6 to 61 fermions held together by springs and a Gaussian core in two dimensions

N identical fermions move in the two-dimensional continuum at zero total momentum, with H = Σpᵢ²/2m + Σv(rᵢⱼ) over all pairs and v(r) = r² + 2 exp(−(r/0.5)²). Units are ħ = m = 1. They have three spin states. Bound the bottom E of the spectrum when these hold 2 + 2 + 2, 4 + 4 + 4, 7 + 7 + 6 or 21 + 20 + 20 particles.

Bounds are rounded outwards (lower ones down, upper ones up), with each boson energy in the summary rounded up. Gaps come from the printed numbers.

Pairs. At zero total momentum H is the sum over pairs of ap² + v with a = 2/N (Hall–Post), so an even pair is above that operator's lowest even level, and an odd pair above its lowest odd one. Even pairs outnumber odd ones by at most Σ(column − row) over the Young diagram whose columns are the spin populations.
Stars. H is also half the sum, over each choice of a central particle, of the others moving independently around it in ap² + v with a = 1/(N − 1) (Lévy-Leblond). They must fill its levels by Pauli's rule. Let Fₙ be the sum of the lowest n states; labels such as 1p count the levels within a partial wave. A spin state with n particles then contributes [(N − n)Fₙ + nFₙ₋₁]/2.
Upper bounds come from determinants of oscillator orbitals, the lowest being exp(−r²/2s), filled in the order x, y, xx, xy, …. With Q quanta, their internal kinetic energy is (Q + (N − 1))/2s, and their potential energy is a sum of Talmi integrals Iₖ, the means of v in the densities r²ᵏ exp(−r²/2s). As v is convex in r², any tangent α + λr² lies below it, and that solvable problem bounds E from the same side (envelope theory).

N = 2 + 2 + 2. At a = 1/3 the even and odd levels are at least 1.658 and 2.471. The diagram gives 3, so at least 6 of the 15 pairs are odd, and E ≥ 9 × 1.658 + 6 × 2.471 ≥ 29.74. At a = 1/5 the lowest states are at or above 1.463 (1s) and 2.006 (1p ×2), so E ≥ 6 F₂ + 3 F₁ = 6 × 3.469 + 3 × 1.463 ≥ 25.20. The determinant has Q = 3 and ⟨H⟩ = 4/s + (33/4)I₀ + (9/2)I₁ + (9/4)I₂. At s = 0.338, I₀, I₁, … ≈ 1.21596, 1.49778, 2.06736, so ⟨H⟩ ≈ 11.834 + 21.423 and E ≤ 33.26. The tangent at r = 1 has α ≈ 0.18316 and λ ≈ 0.85347, so E ≥ 15α + 8√(12λ) ≥ 28.34.

N = 4 + 4 + 4. At a = 1/6 the even and odd levels are at least 1.407 and 1.872. The diagram gives −6, so at least 36 of the 66 pairs are odd, and E ≥ 30 × 1.407 + 36 × 1.872 ≥ 109.6. At a = 1/11 the lowest states are at or above 1.260 (1s), 1.524 (1p ×2) and 1.963 (1d ×2), so E ≥ 12 F₄ + 6 F₃ = 12 × 6.271 + 6 × 4.308 ≥ 101.1. The determinant has Q = 12 and ⟨H⟩ = 11.5/s + (1467/64)I₀ + (465/16)I₁ + (129/32)I₂ + (81/16)I₃ + (315/64)I₄. At s = 0.244, I₀, I₁, … ≈ 1.1655, 1.2055, 1.5417, 1.9783, 2.4489, so ⟨H⟩ ≈ 47.13 + 90.03 and E ≤ 137.2. The tangent at r = 0.973 has α ≈ 0.2170 and λ ≈ 0.8187, so E ≥ 66α + 23√(24λ) ≥ 116.2.

N = 7 + 7 + 6. At a = 1/10 the even and odd levels are at least 1.280 and 1.570. The diagram gives −38, so at least 114 of the 190 pairs are odd, and E ≥ 76 × 1.280 + 114 × 1.570 ≥ 276.2. At a = 1/19 the lowest states are at or above 1.161 (1s), 1.309 (1p ×2), 1.596 (1d ×2), 1.953 (2s) and 1.957 (1f ×2), so E ≥ 13 F₇ + 14 F₆ + 3 F₅ = 13 × 10.881 + 14 × 8.924 + 3 × 6.971 ≥ 287.3. The determinant has Q = 30 and ⟨H⟩ = 24.5/s + ⟨V⟩. At s = 0.191, ⟨H⟩ ≈ 128.3 + 253.7 and E ≤ 382.0. The tangent at r = 0.956 has α ≈ 0.2406 and λ ≈ 0.7933, so E ≥ 190α + 49√(40λ) ≥ 321.7.

N = 21 + 20 + 20. At a = 2/61 the even and odd levels are at least 1.092 and 1.178. The diagram gives −530, so at least 1180 of the 1830 pairs are odd, and E ≥ 650 × 1.092 + 1180 × 1.178 ≥ 2099. At a = 1/60 the lowest states are at or above 1.010 (1s), 1.049 (1p ×2), 1.151 (1d ×2), 1.298 (1f ×2), 1.476 (1g ×2), 1.478 (2s), 1.543 (2p ×2), 1.668 (2d ×2), 1.678 (1h ×2), 1.830 (2f ×2), 1.896 (1i ×2) and 1.899 (3s), so E ≥ 20 F₂₁ + 51.5 F₂₀ + 20 F₁₉ = 20 × 31.565 + 51.5 × 29.666 + 20 × 27.770 ≥ 2714. The determinant has Q = 200 and ⟨H⟩ = 130/s + ⟨V⟩. At s = 0.111, ⟨H⟩ ≈ 1171 + 2430 and E ≤ 3601. The tangent at r = 0.944 has α ≈ 0.2584 and λ ≈ 0.7735, so E ≥ 1830α + 260√(122λ) ≥ 2998.

Summary. The first bound puts every pair in the even level. The gap is between the best lower bound and the upper one, relative to the trial state's kinetic energy.
N | no Pauli rule | parity | stars | envelope | upper bound | gap
2 + 2 + 2 | 24.87 | 29.74 | 25.20 | 28.34 | 33.26 | 30% (parity)
4 + 4 + 4 | 92.8 | 109.6 | 101.1 | 116.2 | 137.2 | 45% (envelope)
7 + 7 + 6 | 243.2 | 276.2 | 287.3 | 321.7 | 382.0 | 47% (envelope)
21 + 20 + 20 | 1998 | 2099 | 2714 | 2998 | 3601 | 51% (envelope)
Subtracting the energy of a Gaussian state of as many bosons proves that antisymmetry costs at least 29.74 − 25.40 = 4.34 for N = 6, 116.2 − 96.5 = 19.7 for N = 12, 321.7 − 257.4 = 64.3 for N = 20 and 2998 − 2255 = 743 for N = 61.